Onsager's bound for 55 line charges in an anisotropic harmonic trap

55 classical line charges (or point vortices) move in a plane: 30 of kind A (charge q = 1) and 25 of kind B (charge q = 2). A pair at distance r has the energy −qq′ ln r, and the trap gives each particle q(x² + 16y²)/2. Enclose the lowest energy E₀.

Bounds are rounded outwards (lower ones down, upper ones up). Gaps come from the printed bounds.

Onsager's idea is to smear each charge over a disc of radius a. By Newton's theorem that can only lower the repulsions, and it adds the self-energy q²(1/8 − ½ ln a). The result is a charged fluid, whose energy is convex in its density, so it can't lie below the fluid's equilibrium.

The fluid. A uniform ellipse with charge Q = 80 and semi-axes X, Y has the inner field 2Q(x/X, y/Y)/(X + Y). To cancel the trap it needs X(X + Y) = 160 and Y(X + Y) = 10. So (X + Y)² = 170, X = 12.2714 and Y = 0.767. Its energy is Q²[3/8 − ½ ln((X + Y)/2)] = 6400[3/8 − ¼ ln(85/2)] = −3599.2065.

Smearing also raises a particle's trap energy by (17/8)qa². The two costs are least at a² = (2/17)q, when the disc has the fluid's density, and then total q²(3/8 − ½ ln a). The table uses the unrounded a.
kind | a | cost each | cost in all
A | 0.343 | 0.910017 | 27.3005
B | 0.4851 | 2.946919 | 73.6730
Subtracting 100.9735 gives E₀ ≥ −3700.180.

The best of 300 numerical descents gives −3700.180 ≤ E₀ ≤ −3699.301. Smearing adds 3.824 to each of its second moments Σqx², which the table compares with the fluid's.
axis | fluid's edge | farthest particle | fluid's moment | crystal's | smeared crystal's
x | 12.27 | 11.67 | 3012 | 3006 | 3010
y | 0.77 | 0.47 | 11.76 | 8.084 | 11.91

Overlapping discs account for 8.8% of the gap (uncertified, from unrounded values): 16 AA pairs within 0.69, the closest at 0.57 (1.2%); 40 AB pairs within 0.83, the closest at 0.69 (4.6%) and 21 BB pairs within 0.97, the closest at 0.81 (3.0%). The rest is the smeared crystal's energy above the fluid's. Relative to Σq² = 130, the gap is 0.68%. Other shapes, each at its best size, do no better:
smearing | lower bound | gap
hollow rings | −3706.46 | 5.5%
Gaussian clouds | −3702.69 | 2.6%
discs of one radius, 0.437 | −3701.73 | 1.9%